Lehmann's bounds on two ³Σ⁺ levels of Li₃H⁸⁺ (line with spacings R, 3R/2 and R, R = 1 bohr)

Two electrons move in the continuum around fixed nuclei: Li(1), Li(2), H and Li(3) lie on a line in that order, with spacings R, 3R/2 and R, where R = 1. In atomic units Ĥ = h₁ + h₂ + 1/r₁₂, with h = −∇²/2 − 3/r_Li(1) − 3/r_Li(2) − 1/r_H − 3/r_Li(3). Energies omit the nuclear repulsion, 3/1 + 9/1 + 3/1.5 + 3/2.5 + 9/2.5 + 9/3.5 ≈ 21.371. The point group is C∞v, of whose rotations about the z axis only multiples of 45° are used to sort the states. In the sector ³Σ⁺ (totally symmetric), the levels are E₀ ≤ E₁ ≤ …, with each multiplet counted once. Enclose the lowest few together.

Energy bounds are rounded outwards (lower ones and ρ down, upper ones up), and certified gaps are rounded up. The height above E₀ and its percentage come from the printed bounds.

The states of h below −2.23 are counted by the eigenvalues above 1 of its Birman–Schwinger kernel. Expanding that in 2024 Sturmians, with a bound on the rest, shows that eigenvalue number 29 is at most 0.985, so there are only 28: 10×σ + 6×π + 2×δ + φ. Gaussian orbitals |i⟩ approximate those, and 3×σ + 3×π more allow for correlation. Bounds on their residuals prove h ≥ Σ eᵢ|i⟩⟨i| − 2.23(1 − P), where P projects on all 37. These are the main ones used below, with their radius about the centre of charge, their mean inverse distance from each kind of centre (which shows where they sit) and their e:

orbital | √⟨r²⟩ | ⟨1/r_Li(1)⟩ | ⟨1/r_Li(2)⟩ | ⟨1/r_H⟩ | ⟨1/r_Li(3)⟩ | e
1σ | 1.14 | 1.75 | 2.42 | 0.56 | 0.36 | −9.795
2σ | 1.43 | 2.35 | 1.76 | 0.56 | 0.40 | −7.904
3σ | 1.87 | 0.36 | 0.48 | 1.11 | 2.83 | −7.645
4σ | 1.27 | 0.53 | 0.89 | 1.45 | 0.97 | −5.366
5σ | 1.8 | 0.76 | 0.82 | 0.61 | 0.42 | −4.096
6σ | 2.1 | 0.87 | 0.84 | 0.55 | 0.45 | −3.588

Without repulsion a configuration has its bare energy, the sum of its e. A state with an electron outside P is only known to lie above −9.795 − 2.23 = −12.025, a ceiling on every bound from these orbitals. Bazley's projection restores part of the repulsion: by Cauchy–Schwarz, 1/r₁₂ is at least the operator that is (Q r₁₂ Q)⁻¹ on a set Q of configurations and 0 elsewhere, so that replacement lowers every level.

Alone in Q, a configuration is lifted by 1/⟨r₁₂⟩, which is less than its true ⟨1/r₁₂⟩, while the others stay at their bare energies. The lowest few are:

sector | configuration | bare | ⟨r₁₂⟩ | bare + 1/⟨r₁₂⟩ | ⟨1/r₁₂⟩
³Σ⁺ | 1σ 2σ | −9.795 − 7.904 = −17.699 | 1.221 | −16.88 | 0.942
³Σ⁺ | 1σ 3σ | −9.795 − 7.645 = −17.440 | 2.756 | −17.08 | 0.394
³Σ⁺ | 2σ 3σ | −7.904 − 7.645 = −15.549 | 3.024 | −15.22 | 0.358
³Σ⁺ | 1σ 4σ | −9.795 − 5.366 = −15.161 | 1.879 | −14.63 | 0.635
³Σ⁺ | 1σ 5σ | −9.795 − 4.096 = −13.891 | 1.699 | −13.30 | 0.688
³Σ⁺ | 1σ 6σ | −9.795 − 3.588 = −13.383 | 1.761 | −12.82 | 0.732
³Σ⁺ | 2σ 4σ | −7.904 − 5.366 = −13.270 | 2.105 | −12.79 | 0.582

That projection supplies a ρ ≤ Eₙ. Take the lowest n Ritz functions ψ of K correlated Gaussians, with upper bounds λ and residuals r = (Ĥ − λ)ψ. If their matrix of (Ĥ − x)(Ĥ − ρ) has k negative eigenvalues, then at least k levels lie between x and ρ, so Eₙ₋ₖ > x. That is Lehmann's bound. Even with half its kinetic energy, h is certified to stay above −16.9. So with T the electrons' kinetic energy and any s > 0, Ĥ + c ≥ (T + s)/2 for c = 33.8 + s/2. Dividing the product by Ĥ + c gives a weighted bound, in which (ρ + c)μ takes the place of ‖r‖² when x is near λ, for a certified μ ≥ 2⟨r|(T + s)⁻¹|r⟩. For comparison, "one by one" estimates the gap from applying that to single functions from the top down, each taking as its ρ the better of the result for the level above and Bazley's bound on it.

³Σ⁺ has 13·12/2 (σ⊗σ) + 9·8/2 (π⊗π) + 2·1/2 (δ⊗δ) = 115 configurations. With Q made from the lowest orbitals:

orbitals | size of Q | E₀ ≥ | E₁ ≥ | E₂ ≥
2 | 1 | −17.440 | −16.881 | −15.549
3 | 3 | −17.090 | −16.835 | −15.209
4 | 6 | −17.086 | −16.823 | −15.201
7 | 10 | −17.085 | −16.820 | −15.200
11 | 22 | −17.084 | −16.802 | −15.196
18 | 34 | −17.083 | −16.797 | −15.196
28 | 61 | −17.083 | −16.796 | −15.196
32 | 88 | −17.083 | −16.769 | −15.194
37 | 115 | −17.082 | −16.765 | −15.194

Take n = 2, ρ = −15.194, s = 10 and c = 38.8. In brackets is each Ritz value's gap to its weighted lower bound, with both rounded outwards:

K | λ₀ | λ₁ | seconds
8 | −16.733 (6.552) | −16.415 (5.897) | 0.5
16 | −16.961 (2.222) | −16.627 (2.312) | 1
32 | −17.039 (0.662) | −16.698 (0.482) | 2.3
64 | −17.060 (0.098) | −16.710 (0.105) | 5.1
128 | −17.063 (0.011) | −16.713 (0.012) | 14
256 | −17.06392 (0.00093) | −16.7137 (0.0011) | 49

At K = 256, the certified gaps compare with the estimates from the matrix's diagonal alone:

level | ‖r‖²/(ρ − λ) | unweighted gap | μ(ρ + c)/(ρ − λ) | weighted gap | one by one
E₀ | 1.48/1.86992 ≈ 0.79 | 0.80 | 7.33×10⁻⁵·23.606/1.86992 ≈ 0.00093 | 0.00093 | 0.0046
E₁ | 1.53/1.5197 ≈ 1.0 | 1.1 | 6.72×10⁻⁵·23.606/1.5197 ≈ 0.0010 | 0.0011 | 0.0010

level | leading configurations (uncertified) | best enclosure | height above E₀
E₀ | 1σ 3σ 91%, 1σ 2σ 8% | [−17.06485, −17.06392] | —
E₁ | 1σ 2σ 91%, 1σ 3σ 8% | [−16.7148, −16.7137] | [0.34912, 0.35115] (±0.29%)